Bounding an observable with 2-RDM conditions: 8 electrons in 6 orbitals of formyl fluoride

Formyl fluoride (CHFO, SMILES O=CF). It lies in the xy plane. Bond lengths in Å: O–C 1.17; C–H 1.10. We keep 8 electrons in 6 atom-centred combinations of RHF/cc-pVDZ orbitals, and freeze the other 16. They are 1 = sp(O), 2 = sp(C→H), 3 = s(H), 4 = pz(O), 5 = pz(C), 6 = p(O).

H = Σ h_pq E_pq + ½ Σ (pq|rs)(E_pq E_rs − δ_qr E_ps), where E_pq = a_p†a_q + b_p†b_q, and a and b annihilate up and down electrons. Our bounds are for this finite model, defined by these rounded integrals, with h_pq = h_qp, (pq|rs) = (qp|rs) = (rs|pq) and all others zero. Repulsion integrals under 2 were replaced by their mean field. All energies are in millihartree.
h11 = −4710, h22 = −3364, h33 = −2478, h44 = −4456, h55 = −3187, h66 = −4400, h12 = 35, h13 = −16, h16 = −6, h23 = −401, h26 = −128, h36 = 27, h45 = −146
(11|11) = 890, (11|22) = 308, (11|33) = 220, (11|44) = 745, (11|55) = 332, (11|66) = 711, (22|22) = 853, (22|33) = 511, (22|44) = 353, (22|55) = 636, (22|66) = 369, (33|33) = 786, (33|44) = 243, (33|55) = 378, (33|66) = 254, (44|44) = 815, (44|55) = 386, (44|66) = 706, (55|55) = 639, (55|66) = 387, (66|66) = 755
(12|12) = 2, (14|14) = 107, (15|15) = 4, (16|16) = 97, (23|23) = 16, (24|24) = 2, (25|25) = 77, (26|26) = 8, (35|35) = 4, (36|36) = 2, (45|45) = 7, (46|46) = 38, (56|56) = 4
(11|12) = 4, (11|13) = 7, (11|16) = −5, (11|23) = −7, (11|36) = 8, (11|45) = −17, (22|13) = −7, (22|16) = 5, (22|23) = 11, (22|26) = −22, (22|36) = −2, (22|45) = −12, (33|13) = −10, (33|16) = 7, (33|23) = 28, (33|26) = −12, (33|36) = 10, (33|45) = −6, (44|13) = 3, (44|16) = −3, (44|23) = −8, (44|26) = 8, (44|36) = 4, (44|45) = −7, (55|13) = −6, (55|16) = 2, (55|23) = −9, (55|26) = −6, (55|36) = −5, (55|45) = −2, (66|13) = 2, (66|16) = −3, (66|23) = −9, (66|26) = 10, (66|36) = 4, (66|45) = −4
(12|16) = −5, (13|16) = 3, (14|15) = −12, (14|24) = −4, (14|25) = 6, (14|35) = 2, (15|25) = −8, (16|26) = −3, (16|36) = 2, (23|26) = −2, (24|25) = −7, (24|56) = 2, (25|35) = 3, (25|46) = 4, (25|56) = −7, (26|45) = 4

We want two-sided bounds on A = E54², twice the amplitude for moving a pair from pz(O) to pz(C), in the lowest singlet. Which conditions matter for it? The variational 2-RDM (two-electron reduced density matrix) lower bound, or bootstrap, is a semidefinite program. Its unknowns are the one- and two-body moments (expectation values), and it minimizes ⟨H⟩ under conditions that the true state meets. The moments that it finds, the minimizer, need not be those of any state. They can be taken real, and averaged over spin rotations and the changes of orbitals' signs that leave H unchanged. We start with the sum rules ⟨N⟩ = 8, ⟨E_pq N⟩ = 8⟨E_pq⟩ and ⟨S²⟩ = 0, and with ⟨O†O⟩ ≥ 0 for every O that removes two electrons (the P condition), adds two (Q) or moves one (G). To bound A, we minimize ⟨A⟩ or ⟨−A⟩ instead, with the ceiling ⟨H⟩ ≤ −19511.81, which is just above the energy of the trial state. At each step we try further conditions, going on to larger ones, up to a limit, if none gains much. We shortlist them by their results, and from that list keep the cheapest that narrows the range at least two thirds as much as the best. Tables also give the gain in the energy bound.

For orbital 1, say, α1 = a1†a1, β1 = b1†b1, α1′ = 1 − α1, n1 = E11, m1 = 2 − n1, q1 = n1 − 1, S1 is its spin, and z1 and s1 project on zero and single occupation. A configuration lists the number of electrons in each orbital. We compare with a trial state, here the lowest singlet eigenvector, at −19511.820. Its main configurations, with their weights rounded down, are 211112 33.0%, 211202 18.2%, 220112 15.1%, 220202 9.7%, 202112 8.7%, 202202 4.2%. Numbers are computed in floating point unless they are called proved. Proved bounds are rounded outwards. Unproved energies and gains can be off by 1 in their last digit, as we round them so that they add up. Working uses the printed numbers, an expectation value given without working uses the unrounded moments, and a 0 may be a small number rounded.

The trial state has ⟨A⟩ = 0.2754. Adding λA to H, made Hermitian, would change its energy by λ⟨A⟩ − ½χλ² to second order, with χ = 0.646 per hartree. So actual states with a small extra energy g can shift ⟨A⟩ by about √(2χg). P, Q and G bound the energy by −19513.780, which is g = 1.970 below the ceiling, and that suggests a range of ±0.0505. Diagonalizing H + λA for all λ shows that actual singlet states within that g shift it by −0.0509 and +0.0503 at most.

Step 1. The range is 0.2223 to 0.3239, a width of 0.1016. We always look at the end that is further from the trial state's value. Here that is the lower end, the minimizer of ⟨A⟩. We show a few of the moments, rounded, in units of 10⁻⁴. We mostly pick ones that differ a lot from the trial state's, or that A or a test below depends on.
moment | meaning | trial state | minimizer
s5 | pz(C) singly occupied | 5936 | 6143
S2·S5 | spin correlation of sp(C→H) and pz(C) | 149 | 252
S3·S4 | spin correlation of s(H) and pz(O) | 147 | 248
S4·S5 | spin correlation of pz(O) and pz(C) | −4443 | −4595
E26 | an electron from p(O) to sp(C→H) | 2014 | 2034
E54² | a pair from pz(O) to pz(C) | 2754 | 2223
E54m4 | an electron from pz(O) to pz(C), times holes in pz(O) | 2563 | 2104
Against the trial state, the minimizer changes the terms of H that move no electrons by −14.87. Among the others, it saves most on moving an electron from p(O) to sp(C→H) (−0.46), then a pair from pz(O) to pz(C) (−0.37), then an electron from p(O) to s(H) (−0.34).

In the first two steps we search separately for broken equations ⟨[H, E_pq]⟩ = 0, and may reserve a numbered test for one of them, even if other kinds of test promise more. To find the other numbered tests, we scan thousands of simple inequalities at the minimizer, and pick a few that it breaks, favouring short ones with a large estimated gain.

(1) An eigenstate's energy doesn't change to first order when pz(O) is rotated into pz(C), so ⟨[H, E54]⟩ = 0. We write out the commutator's largest terms, with the moments as plain numbers, and add the others last.
⟨[H, E54]⟩ = ⟨415 E54m4 − 195 q4 + 195 q5 + 239 E54n5 − 55 E54 + 75 E24E52 + 283 E54q2 + …⟩ = 415(0.2104) − 195(0.3132) + 195(−0.3104) + 239(0.21) − 55(0.8612) + 75(−0.515) + 283(0.1354) + (−1.8) ≈ −33.57, which is impossible.

Erdahl's T2 condition is ⟨O†O + OO†⟩ ≥ 0 for any sum O of products of a creator followed by two annihilators. The three-body terms cancel.
(2) This tests the spins and occupations of sp(C→H), pz(O) and pz(C) with the T2 operators u = b4†a4a5 and v = b2†a2a5, writing (u,v) for ⟨u†v + vu†⟩.
(u,u) = ⟨α4β4′α5 + α4′β4α5′⟩ = ⟨½ s4 + ⅔ S4·S5⟩ = ½(6137) + ⅔(−4595) ≈ 5.2
(v,v) = ⟨α2β2′α5 + α2′β2α5′⟩ = ⟨½ s2 + ⅔ S2·S5⟩ = ½(5702) + ⅔(252) = 3019
(u,v) = ⟨−a2†b4†b2a4⟩ = ⟨⅔ S2·S4⟩ = ⅔(−258) = −172
For O = 18u + v, (O,O) = 324(5.2) + 3019 + 36(−172) ≈ −1488, which is impossible. The trial state gives 1166.

T1 is like T2, but for products of three annihilators.
(3) This tests the amplitude for moving two electrons from sp(O) to pz(O) and pz(C) with the T1 operators u = a4a5b5, v = a1b1a5 and w = a2b2a5.
(u,u) = ⟨α4α5β5 + α4′α5′β5′⟩ = ⟨½ − ½ s5 + ½ q4q5⟩ = 5000 − ½(6143) + ½(−3844) = 6.5
(v,v) = ⟨α1β1α5 + α1′β1′α5′⟩ = ⟨½ − ½ m1 + ½ q5 + z1 − ½ m1q5⟩ = 5000 − ½(43) + ½(−3104) + 5 − ½(−4) = 3433.5
(w,w) = ⟨α2β2α5 + α2′β2′α5′⟩ = ⟨½ − ½ s2 + ½ q2q5⟩ = 5000 − ½(5702) + ½(−733) = 1782.5
(u,v) = ⟨−a4†b5†b1a1⟩ = ⟨−½ E41E51⟩ = −½(237) = −118.5
(u,w) = ⟨−a4†b5†b2a2⟩ = ⟨−½ E42E52⟩ = −½(215) = −107.5
(v,w) = ⟨a2†b2†b1a1⟩ = ⟨½ E21²⟩ = ½(−5) = −2.5
For O = 20u + v + w, (O,O) = 400(6.5) + 3433.5 + 1782.5 + 40(−118.5) + 40(−107.5) + 2(−2.5) = −1229, which is impossible. The trial state gives 2737.

T2′ extends T2 by letting each of its two squares add its own single annihilators, on any of the same orbitals, to O. Braces limit O to some orbitals. Three sets in braces give the orbitals for each of O's three factors. Doublet or quartet limits O to that spin. We can ask that a few orbitals have a positive reduced density matrix, with only the electron numbers and spins that the other orbitals can complete. Its higher moments are new unknowns, shared with any other condition on those orbitals. The Brillouin conditions are ⟨[H, E_pq]⟩ = 0, which holds in any eigenstate.
A condition's cost is its number of Lagrange multipliers: one for an equation or inequality, and r(r + 1)/2 for each spin block with r rows, which makes 2034 for P, Q and G.
To search for good orbitals for a type of condition, we estimate the gains of many choices for the end that we look at, solve with up to three of the most promising, and list the best for that end. Other candidates may just take the orbitals of a numbered test. In all we solve with 16 conditions, and list 8.
condition | cost | energy gain | least ⟨A⟩ | greatest ⟨A⟩ | width
(1) alone | 1 | 0.000 | 0.2318 | 0.3172 | 0.0854
(3) with any coefficients | 6 | 0.012 | 0.2225 | 0.3239 | 0.1014
Brillouin conditions | 15 | 0.000 | 0.2321 | 0.3169 | 0.0848
quartet T2 on {2,4,5} | 45 | 0.121 | 0.2244 | 0.3229 | 0.0985
T2 on {2,4}†{5}{2,4} | 46 | 0.060 | 0.2236 | 0.3238 | 0.1002
quartet T1 on {1,2,3,4,5} | 55 | 0.000 | 0.2223 | 0.3239 | 0.1016
density matrix of {2,3,5} | 91 | 0.865 | 0.2366 | 0.3126 | 0.0760
T2′ on {2,3,6}†{4}{4,5} | 196 | 0.262 | 0.2274 | 0.3220 | 0.0946
The Brillouin conditions close 0% of the energy gap, but 17% of the range. We keep the density matrix of {2,3,5}.

Step 2. We look at the lower end, the minimizer of ⟨A⟩. The unit is now 10⁻⁵.
moment | meaning | trial state | minimizer
s5 | pz(C) singly occupied | 59362 | 61042
S3·S5 | spin correlation of s(H) and pz(C) | −1558 | −2508
S4·S5 | spin correlation of pz(O) and pz(C) | −44427 | −45601
E26 | an electron from p(O) to sp(C→H) | 20137 | 20328
E54² | a pair from pz(O) to pz(C) | 27541 | 23656

(4) X = q4 + q5, the electrons in pz(O) and pz(C) less 2, takes integer values, so X² ≥ X.
⟨X⟩ = ⟨q4 + q5⟩ = 30710 + (−30326) = 384
⟨X²⟩ = ⟨2 − s4 − s5 + 2 q4q5⟩ = 200000 − 61011 − 61042 + 2(−38802) = 343
⟨½X(X − 1)⟩ = ½(343) − ½(384) = −20.5, which is impossible. The trial state gives 110.

(5) This tests the amplitude for moving an electron from sp(C→H) to s(H) with the T2 operators u = b2†a4a5, v = b3†a4a5 and w = b5†a2a4.
(u,u) = ⟨β2′α4α5 + β2α4′α5′⟩ = ⟨¼ − ¼ q2q4 − ¼ q2q5 + ¼ q4q5 + ⅓ S2·S4 + ⅓ S2·S5 + ⅓ S4·S5⟩ = 51
(v,v) = ⟨β3′α4α5 + β3α4′α5′⟩ = ⟨¼ − ¼ q3q4 − ¼ q3q5 + ¼ q4q5 + ⅓ S3·S4 + ⅓ S3·S5 + ⅓ S4·S5⟩ = 46
(w,w) = ⟨α2α4β5′ + α2′α4′β5⟩ = ⟨¼ + ¼ q2q4 − ¼ q2q5 − ¼ q4q5 + ⅓ S2·S4 + ⅓ S2·S5 + ⅓ S4·S5⟩ = 23044
(u,v) = ⟨b3†b2 − b3†b2α4 − b3†b2α5⟩ = ⟨−⅙ E32 − ⅓ E32q4 − ⅓ E32q5 − ⅙ E42E34 − ⅙ E52E35⟩ = −55
(u,w) = ⟨a5†b5†b2a2⟩ = ⟨½ E52²⟩ = −698
(v,w) = ⟨a5†b5†b3a2⟩ = ⟨½ E52E53⟩ = −644
For O = 16u + 16v + w, (O,O) = 256(51) + 256(46) + 23044 + 512(−55) + 32(−698) + 32(−644) = −23228, which is impossible. The trial state gives 6887.

We solve with 13 conditions, and list 9.
condition | cost | energy gain | least ⟨A⟩ | greatest ⟨A⟩ | width
(5) with any coefficients | 6 | 0.025 | 0.2372 | 0.3125 | 0.0753
(4) for every choice of orbitals | 15 | 0.000 | 0.2366 | 0.3126 | 0.0760
Brillouin conditions | 15 | 0.000 | 0.2431 | 0.3070 | 0.0639
density matrix of {1,2} | 15 | 0.000 | 0.2366 | 0.3126 | 0.0760
density matrix of {4,5} | 15 | 0.000 | 0.2366 | 0.3126 | 0.0760
quartet T1 on {1,2,3,4,5} | 55 | 0.000 | 0.2366 | 0.3126 | 0.0760
T2 on {2,3,6}†{4,5}{4,5} | 84 | 0.105 | 0.2387 | 0.3109 | 0.0722
T2 on {2,3,5}†{4}{2,5} | 99 | 0.025 | 0.2372 | 0.3125 | 0.0753
T1 on {2,3}{2,4,5}{3,4,5} | 181 | 0.144 | 0.2395 | 0.3102 | 0.0707
We keep the Brillouin conditions.

Step 3. We look at the lower end, the minimizer of ⟨A⟩. The unit is now 10⁻⁴.
moment | meaning | trial state | minimizer
S2·S4 | spin correlation of sp(C→H) and pz(O) | −159 | −259
S3·S5 | spin correlation of s(H) and pz(C) | −156 | −258
S4·S5 | spin correlation of pz(O) and pz(C) | −4443 | −4701
E54² | a pair from pz(O) to pz(C) | 2754 | 2431
E52E56 | electrons from sp(C→H) to pz(C) and from p(O) to pz(C) | 1 | 53

The stability condition is ⟨[O†, [H, O]]⟩ ≥ 0 for every combination O of the E_pq, which keeps N and S and so can't lower the energy.
We solve with 17 conditions, and list 9.
condition | cost | energy gain | least ⟨A⟩ | greatest ⟨A⟩ | width
T2 on {2,3,6}†{4,5}{4,5} | 84 | 0.105 | 0.2450 | 0.3056 | 0.0606
T1 on {2,3}{2,4,5}{3,4,5} | 181 | 0.145 | 0.2459 | 0.3051 | 0.0592
quartet T1 | 210 | 0.000 | 0.2431 | 0.3070 | 0.0639
quartet T2 on {2,3,4,5} | 300 | 0.307 | 0.2485 | 0.3028 | 0.0543
density matrix of {2,3,4,5} | 507 | 0.900 | 0.2617 | 0.2889 | 0.0272
stability condition | 666 | 0.000 | 0.2431 | 0.3070 | 0.0639
quartet T2 on {1,2,3,4,5,6}†{2,4,5}{3,4,5} | 666 | 0.459 | 0.2507 | 0.2993 | 0.0486
T1 on {2,3,4,5,6} | 875 | 0.502 | 0.2517 | 0.2987 | 0.0470
T2 on {3,4,5}†{2,3,4}{3,4,5} | 1074 | 0.219 | 0.2473 | 0.3044 | 0.0571
We keep the density matrix of {2,3,4,5}.

For comparison, we add whole conditions to P, Q and G in place of ours.
condition | cost | energy gap | width | width with the Brillouin conditions too
all of T1 | 2695 | 0.277 | 0.0387 | 0.0325
all of T2′ | 30201 | 0.008 | 0.0098 | 0.0082

For the conditions that we kept, the Lagrange multipliers write A and −A as constants plus terms with nonnegative expectation values (sum-of-squares certificates, too long to print). Rounding them and the trial state, checking in exact arithmetic and rounding the result outwards proves 0.2616 ≤ ⟨A⟩ ≤ 0.2889.